Quantum Max Cut on a graph with 7 vertices and 9 edges

On 7 qubits, hᵢⱼ = (1 − SWAPᵢⱼ)/2 projects on a singlet. Bound the top eigenvalue λ of Σ hᵢⱼ over the 9 edges 1–2, 2–3, 2–7, 3–4, 4–5, 4–7, 5–6, 5–7, 6–7.

Bounds are rounded outwards (lower ones down, upper ones up). Percentages come from the printed bounds, and the share of λ that the matching achieves is rounded down.

Any state's score bounds λ from below. A maximum cut, {1,3,5,7} | {2,4,6}, misses 5–7, and scores 8/2 as a product state. Singlets on the matching 2–7, 3–4, 5–6 leave 1/4 on the other edges, and score 3 + 6/4 = 4.5.

From above, a star of d edges has Σh ≤ (d+1)/2, so the positive parts of 2⟨h⟩ − 1 form a fractional matching. Its dual, yᵢ + yⱼ ≥ 1 with y = 1 on {2} and 1/2 on {3…7} (0 elsewhere), gives λ ≤ (9 + 3.5)/2 = 6.25.

Squares of Hermitian operators are nonnegative, and expand by h² = h and {hᵢⱼ, hᵢₖ} = (hᵢⱼ + hᵢₖ − hⱼₖ)/2.
  (2 − (h₁₂ + h₂₃ + h₂₇))² = 4 − 2(h₁₂ + h₂₃ + h₂₇) − 0.5(h₁₃ + h₁₇ + h₃₇), weight 3
  (2 − (h₃₄ + h₄₅ + h₄₇))² = 4 − 2(h₃₄ + h₄₅ + h₄₇) − 0.5(h₃₅ + h₃₇ + h₅₇), weight 3
  (3 − 2(h₅₆ + h₅₇ + h₆₇))² = 9 − 6(h₅₆ + h₅₇ + h₆₇), weight 1
The weighted sum is ≥ 0, with constant 3×4 + 3×4 + 9 = 33. Dropping non-edges, each coefficient of −h should reach 6:
  1–2: 3×2 = 6
  2–3: 3×2 = 6
  2–7: 3×2 = 6
  3–4: 3×2 = 6
  4–5: 3×2 = 6
  4–7: 3×2 = 6
  5–6: 6
  5–7: 3×0.5 + 6 = 7.5
  6–7: 6
So λ ≤ 33/6 = 5.5.

Diagonalization certifies 5.37446 ≤ λ ≤ 5.37447. Measured from the lower end, the stars are 16% off and these squares 2.3%. At level k of a hierarchy, a semidefinite program finds the best sum of squares of degree-k polynomials in Paulis or swaps:
  Pauli level 1 (21 moments): λ ≤ 7.5001, 40% off
  swap level 1 (126 moments): λ ≤ 5.3986, 0.45% off
  Pauli level 2 (126 moments): λ ≤ 5.3779, 0.064% off
  swap level 2 (231 moments, 2 s): λ ≤ 5.37447, <0.001% off

Uncertified ⟨h⟩ at swap level 1 (in brackets, the top eigenstate): 0.68 (0.68) on 1–2, 0.66 (0.66) on 2–3, 0.62 (0.61) on 2–7, 0.67 (0.66) on 3–4, 0.64 (0.61) on 4–5, 0.65 (0.66) on 4–7, 0.81 (0.84) on 5–6, 0.04 (0.04) on 5–7, 0.62 (0.60) on 6–7. The relaxation puts 7.505 on the 21 pairs within {1…7}, where a total spin ≥ 1/2 allows (7 − 1)(7 + 3)/8 = 7.5. That constraint alone gives 5.3984, closing 1% of the gap.

Total spin 7/2 scores 0. For each lower total spin S, the top eigenvalue, and its bound from swap level 1 with ⟨hS²⟩ = S(S+1)⟨h⟩ imposed:
  S = 5/2, irrep [6,1], dimension 7 − 1 = 6: 2.724; bound 2.725
  S = 3/2, irrep [5,2], dimension 21 − 7 = 14: 4.391; bound 4.444
  S = 1/2, irrep [4,3], dimension 35 − 21 = 14: 5.374; bound 5.398
Only S = 1/2 has a bound reaching λ.

By the printed squares alone, the matching achieves 4.5/5.5 ≥ 81.8% of λ.